Sturmian bounds for Li₃H₃¹¹⁺ as a piece of the triangular lattice

Nuclei 1–6, of charges 1, 3, 1, 3, 3, 1, are fixed in the xy plane at (0,2), (1,1), (2,0), (2,2), (3,1) and (4,2), with x in units of 0.6 and y in units of 0.6√3. An electron in ℝ³, at distances r₁, …, r₆ from them, has H = −½Δ − 1/r₁ − 3/r₂ − 1/r₃ − 3/r₄ − 3/r₅ − 1/r₆ in atomic units. We enclose its ground energy E.

Bounds are rounded outwards (lower ones down, upper ones up), and the ratios Mv/v up for E's lower bound and down for its upper one. Gaps and percentages of −E come from the printed bounds.

The point group D₃h makes the sites within {1,3,6} and {2,4,5} equivalent. The table gives the distances Rᵢⱼ, the potential of the other charges Zⱼ, and ⟨H⟩ (rounded up) in each nucleus's own 1s orbital. Distances, overlaps and matrices are shown rounded, but used unrounded.
site | to 1 | to 2 | to 3 | to 4 | to 5 | to 6 | Σ Zⱼ/Rᵢⱼ | 1s energy
1 | 0 | 1.2 | 2.4 | 1.2 | 2.08 | 2.4 | 7.28 | −6.68
2 | 1.2 | 0 | 1.2 | 1.2 | 1.2 | 2.08 | 7.15 | −11.6
Site 2 gives E ≤ −11.6, and merging all 12 units of charge gives E ≥ −72.

In the inner product of −½Δ + k²/2, k/rᵢ = Σₙ Pᵢₙ/n, where Pᵢₙ projects on the n² Sturmians of shell n about site i (hydrogen orbitals, all with exponent k). So H ≥ −k²/2 exactly when K = Σ ZᵢPᵢₙ/n is at most k (Birman–Schwinger). Past shell N, replacing 1/n by 1/(N+1) raises K and gives a lower bound on E, while replacing it by 0 gives an upper bound. As Σₙ Pᵢₙ = 1, either leaves a finite matrix.

For N = 1, K ≤ 6 + ½Σ ZᵢPᵢ₁, and that sum's nonzero eigenvalues are those of Mᵢⱼ = S(Rᵢⱼ)Zⱼ, with the overlap S(R) = (1+kR)e^(−kR). For a positive v, the top one lies between the least and greatest (Mv)ᵢ/vᵢ (Collatz–Wielandt). At k = 7.6, S(1.2) = 0.0011 and the rest are under 0.0005. With v = 1 the greatest ratio is 3.009. So K ≤ 6 + 3.009/2 ≤ 7.6, and E ≥ −28.88.
For the upper bound, K ≥ Σ ZᵢPᵢ₁. At k = 3.45, S(1.2) = 0.082, S(2.08) = 0.0063 and S(2.4) = 0.0024. With v = 1 on {2,4,5} alone the least ratio is 3.491. So K reaches 3.491 ≥ 3.45, and E ≤ −5.95125.

For N = 2, K ≤ 4 + Σ Zᵢ(2Pᵢ₁/3 + Pᵢ₂/6). The ground state is positive, hence symmetric, which leaves 6 functions: the 1s, the 2s and the 2p that points away from the centroid, each summed over equivalent sites and divided by the root of their number. With w = kR, overlaps along a bond are e^(−w) times −2w²/3 (1s, 2s), 1+w−2w²/3+w³/3 (2s, 2s), 2w(1+w)/3 (1s, facing 2p), w(1+w−w²)/3 (2s, facing 2p), 1+w−w³/3 (parallel 2pσ) and 1+w+w²/3 (2pπ). At k = 6.1, let G be the Gram matrix, and d be 6.1 − 4 divided by 2Zᵢ/3 or Zᵢ/6. Then G ≤ diag(d) proves K ≤ k.
G | 1s on 1,3,6 | 2s on 1,3,6 | 2p on 1,3,6 | 1s on 2,4,5 | 2s on 2,4,5 | 2p on 2,4,5 | d
1s on 1,3,6 | 1.000 | −0.0001 | −0.0001 | 0.011 | −0.048 | −0.0004 | 3.15
2s on 1,3,6 | −0.0001 | 1.001 | 0.001 | −0.048 | 0.139 | 0.002 | 12.6
2p on 1,3,6 | −0.0001 | 0.001 | 1.001 | −0.047 | 0.129 | 0.019 | 12.6
1s on 2,4,5 | 0.011 | −0.048 | −0.047 | 1.011 | −0.047 | −0.047 | 1.05
2s on 2,4,5 | −0.048 | 0.139 | 0.129 | −0.047 | 1.137 | 0.127 | 4.2
2p on 2,4,5 | −0.0004 | 0.002 | 0.019 | −0.047 | 0.127 | 1.130 | 4.2
diag(d) − G has the positive pivots 2.15, 11.6, 11.6, 0.0385, 3.00 and 3.00, so E ≥ −18.605.

More shells, with k tuned, give these bounds in interval arithmetic. Only functions invariant under D₃h are needed, as the ground state is positive.
N | functions | tail 12/(N+1) | lower | upper | gap/(−E) | time
1 | 2 | 6 | −28.2 | −6.1 | 173% | 30 ms
2 | 6 | 4 | −18.2 | −7.9 | 81% | 30 ms
3 | 14 | 3 | −14.6 | −10.2 | 35% | 30 ms
4 | 26 | 12/5 | −13.5 | −11.6 | 15% | 40 ms
6 | 68 | 12/7 | −12.95 | −12.45 | 3.9% | 40 ms
8 | 140 | 4/3 | −12.84 | −12.62 | 1.7% | 60 ms
12 | 406 | 12/13 | −12.780 | −12.711 | 0.54% | 0.3 s
16 | 888 | 12/17 | −12.766 | −12.733 | 0.26% | 1.6 s
20 | 1650 | 4/7 | −12.761 | −12.742 | 0.15% | 4.9 s
From N = 12 to 20 the gap falls like N^−2.5. The upper bound passes site 2's −11.6 by N = 6. An uncertified Ritz calculation in 321 Gaussians gives −12.753.

A cut only misprices the weight beyond it. Here, uncertified, are the N = 20 trial state's weights ⟨Pᵢₙ⟩ in percent, the Gaussians' ⟨1/rᵢ⟩ = −∂E/∂Zᵢ, and the same derivative of the N = 2 lower bound.
site | n=1 | 2 | 3 | 4 | 5 | 6 | n>6 | ⟨1/rᵢ⟩ | at N=2
1 | 0.3 | 3.2 | 14.3 | 28.6 | 24.8 | 10.8 | 18.0 | 0.728 | 1.95
2 | 25.0 | 18.4 | 21.5 | 19.1 | 7.0 | 2.5 | 6.5 | 1.58 | 3.26
So ⟨−½Δ⟩ ≈ −12.75 + 3×0.728 + 9×1.58 ≈ 3.7. Cutting only some sites from 16 shells to 2 drops the lower bound from −12.77 to −15.19 for {2,4,5} (19% of −E) and −14.11 for {1,3,6} (11%).

Changing the charge of {1,3,6}, at N = 16:
charge | E
0.25 | [−11.128, −11.103]
0.5 | [−11.674, −11.645]
0.75 | [−12.219, −12.189]
1 | [−12.766, −12.733]
1.25 | [−13.313, −13.279]
1.5 | [−13.862, −13.825]
E is concave in it, with slope −3⟨1/r₁⟩. So the chords from 1 to 0.25 and 1.5 prove 0.71 ≤ ⟨1/r₁⟩ ≤ 0.753.